A sum of squares for six Majorana fermions with seven couplings

The γᵢ are Hermitian, with γᵢγⱼ + γⱼγᵢ = 2δᵢⱼ, and act on 8 states, of both fermion parities. A string is a Hermitian product such as iγ₁γ₂, and squares to 1. Enclose the lowest eigenvalue E₀ of
  (a) H = iγ₁γ₄ + 2iγ₃γ₅ − 2γ₁γ₂γ₃γ₅ − 2γ₁γ₂γ₃γ₆ + 3γ₁γ₃γ₄γ₅ − γ₂γ₃γ₄γ₅ + γ₂γ₃γ₅γ₆
  (b) H = −iγ₁γ₄ − 2iγ₃γ₅ − γ₁γ₂γ₃γ₅ − 2γ₁γ₂γ₃γ₆ − 2γ₁γ₃γ₄γ₅ − γ₂γ₃γ₄γ₅ + 3γ₂γ₃γ₅γ₆

Bounds are rounded outwards (lower ones down, upper ones up). Unless stated otherwise, percentages come from the rounded numbers as printed.

(a) Giving each term its own lowest eigenvalue, E₀ ≥ −12. The aim is to write the energy as a constant plus squares A†A, whose means cannot be negative. Take
  A₁ = 2γ₁γ₃γ₄γ₅ − γ₂γ₄ + γ₁γ₅ − iγ₂γ₃γ₄γ₆ − 3γ₂γ₄γ₅γ₆
    A₁†A₁ = 16 − 4γ₁γ₂γ₃γ₅ − 12γ₁γ₂γ₃γ₆ + 2γ₁γ₂γ₄γ₅ − 2iγ₃γ₆ − 2iγ₁γ₂γ₃γ₄γ₅γ₆ + 6γ₁γ₂γ₄γ₆ + 6iγ₃γ₅
  A₂ = 8γ₁γ₂γ₃γ₆ + 3γ₁γ₅ − γ₁γ₆ + 4γ₅γ₆ − iγ₂γ₃γ₄γ₅ + 3iγ₂γ₃γ₄γ₆ + 3γ₁γ₄γ₅γ₆ + 8γ₂γ₄γ₅γ₆
    A₂†A₂ = 173 + 48γ₂γ₃γ₅γ₆ − 64γ₁γ₂γ₃γ₅ + 48iγ₁γ₄ − 48γ₂γ₃γ₄γ₅ + 128γ₁γ₃γ₄γ₅ + 16iγ₁γ₂γ₃γ₄γ₅γ₆ − 48γ₁γ₂γ₄γ₆ − 16γ₁γ₂γ₄γ₅ + 16iγ₃γ₆ + 48iγ₃γ₅
Let W = 8A₁†A₁ + A₂†A₂, and compare it with the energy term by term:
operator | coefficient in W | in 48H
iγ₁γ₄ | 48 | 48
iγ₃γ₅ | 8·6 + 48 = 96 | 96
γ₁γ₂γ₃γ₅ | 8·(−4) − 64 = −96 | −96
γ₁γ₂γ₃γ₆ | 8·(−12) = −96 | −96
γ₁γ₃γ₄γ₅ | 128 | 144
γ₂γ₃γ₄γ₅ | −48 | −48
γ₂γ₃γ₅γ₆ | 48 | 48
γ₁γ₂γ₄γ₅ | 8·2 − 16 = 0 | 0
iγ₃γ₆ | 8·(−2) + 16 = 0 | 0
iγ₁γ₂γ₃γ₄γ₅γ₆ | 8·(−2) + 16 = 0 | 0
γ₁γ₂γ₄γ₆ | 8·6 − 48 = 0 | 0
1 | 8·16 + 173 = 301 | 0
So 48H = W − 301 + 16γ₁γ₃γ₄γ₅. As ⟨W⟩ ≥ 0 and no string's mean exceeds 1 in size, E₀ ≥ (−301 − 16)/48 = −317/48 ≥ −6.6042.

For an upper bound, start from the state with iγ₁γ₄ = 1, iγ₃γ₅ = iγ₂γ₆ = −1. With c = cos θ and s = sin θ, U = exp(iθG/2) has U†PU = cP + i·sPG if P anticommutes with G. Apply U in turn for
  G = iγ₁γ₅, c₁ = 21/29, s₁ = 20/29
  G = iγ₂γ₄, c₂ = 12/13, s₂ = −5/13
  G = iγ₁γ₂, c₃ = 24/25, s₃ = −7/25
Only products of the fixed strings have nonzero means in the starting state, so ⟨iγ₁γ₄⟩ = c₁c₂c₃ = 6048/9425, ⟨iγ₃γ₅⟩ = −c₁ = −21/29, ⟨γ₁γ₂γ₃γ₅⟩ = −s₂ = 5/13, ⟨γ₁γ₂γ₃γ₆⟩ = s₁c₂ = 240/377, ⟨γ₁γ₃γ₄γ₅⟩ = −c₂c₃ = −288/325, ⟨γ₂γ₃γ₄γ₅⟩ = −c₂s₃ = 84/325, ⟨γ₂γ₃γ₅γ₆⟩ = −c₁c₂c₃ = −6048/9425. This gives ⟨H⟩ = 6048/9425 + 2·(−21/29) − 2·(5/13) − 2·(240/377) + 3·(−288/325) − 84/325 − 6048/9425 ≤ −6.4076.

Hence −6.6042 ≤ E₀ ≤ −6.4076, a gap of 3.1% of the trial energy's depth below the spectrum's mean (at 0). Numerically (uncertified) E₀ ≈ −6.4495, so the lower bound has 79% of the slack. Of the unrounded lower bound's slack in the ground state, in shares rounded to add up, the squares in turn hold 22%, 45%, and the leftover terms 33%.

(b) Term by term, E₀ ≥ −12. Take
  A₁ = 2 − 9γ₂γ₃γ₄γ₅ − 2γ₁γ₄ + 6γ₄γ₆ − 2iγ₁γ₂γ₃γ₅ − 3γ₁γ₄γ₅γ₆
    A₁†A₁ = 138 − 36γ₂γ₃γ₄γ₅ − 36iγ₁γ₄ − 36γ₁γ₂γ₃γ₅ − 12γ₁γ₄γ₅γ₆ + 108γ₂γ₃γ₅γ₆ − 54γ₁γ₂γ₃γ₆ − 24iγ₁γ₂γ₃γ₄γ₅γ₆
  A₂ = 3γ₂γ₃γ₅γ₆ + γ₁γ₅ + 3iγ₂γ₆
    A₂†A₂ = 19 − 6γ₁γ₂γ₃γ₆ − 18iγ₃γ₅
  A₃ = 6γ₃ − γ₆ + 6γ₁γ₄γ₅
    A₃†A₃ = 73 − 72γ₁γ₃γ₄γ₅ + 12γ₁γ₄γ₅γ₆
Let W = A₁†A₁ + 3A₂†A₂ + A₃†A₃:
operator | in W | in 36H
iγ₁γ₄ | −36 | −36
iγ₃γ₅ | 3·(−18) = −54 | −72
γ₁γ₂γ₃γ₅ | −36 | −36
γ₁γ₂γ₃γ₆ | −54 + 3·(−6) = −72 | −72
γ₁γ₃γ₄γ₅ | −72 | −72
γ₂γ₃γ₄γ₅ | −36 | −36
γ₂γ₃γ₅γ₆ | 108 | 108
γ₁γ₄γ₅γ₆ | −12 + 12 = 0 | 0
iγ₁γ₂γ₃γ₄γ₅γ₆ | −24 | 0
1 | 138 + 3·19 + 73 = 268 | 0
So 36H = W − 268 − 18iγ₃γ₅ + 24iγ₁γ₂γ₃γ₄γ₅γ₆. Thus E₀ ≥ (−268 − 18 − 24)/36 = −155/18 ≥ −8.6112.

For an upper bound, start from the state with iγ₁γ₄ = iγ₃γ₅ = iγ₂γ₆ = 1. Apply U in turn for
  G = iγ₁γ₅, c₁ = 24/25, s₁ = 7/25
  G = iγ₁γ₂, c₂ = 40/41, s₂ = 9/41
Then ⟨iγ₁γ₄⟩ = c₁c₂ = 192/205, ⟨iγ₃γ₅⟩ = c₁ = 24/25, ⟨γ₁γ₂γ₃γ₅⟩ = 0, ⟨γ₁γ₂γ₃γ₆⟩ = s₁ = 7/25, ⟨γ₁γ₃γ₄γ₅⟩ = c₂ = 40/41, ⟨γ₂γ₃γ₄γ₅⟩ = s₂ = 9/41, ⟨γ₂γ₃γ₅γ₆⟩ = −c₁c₂ = −192/205. This gives ⟨H⟩ = −192/205 − 2·(24/25) − 2·(7/25) − 2·(40/41) − 9/41 + 3·(−192/205) = −8607/1025 ≤ −8.3970.

Hence −8.6112 ≤ E₀ ≤ −8.3970, a gap of 2.6% of the trial energy's depth below the spectrum's mean (at 0). Numerically E₀ ≈ −8.4931, so the lower bound has 55% of the slack. The squares hold 29%, 4%, 44%, and the leftover terms 23%.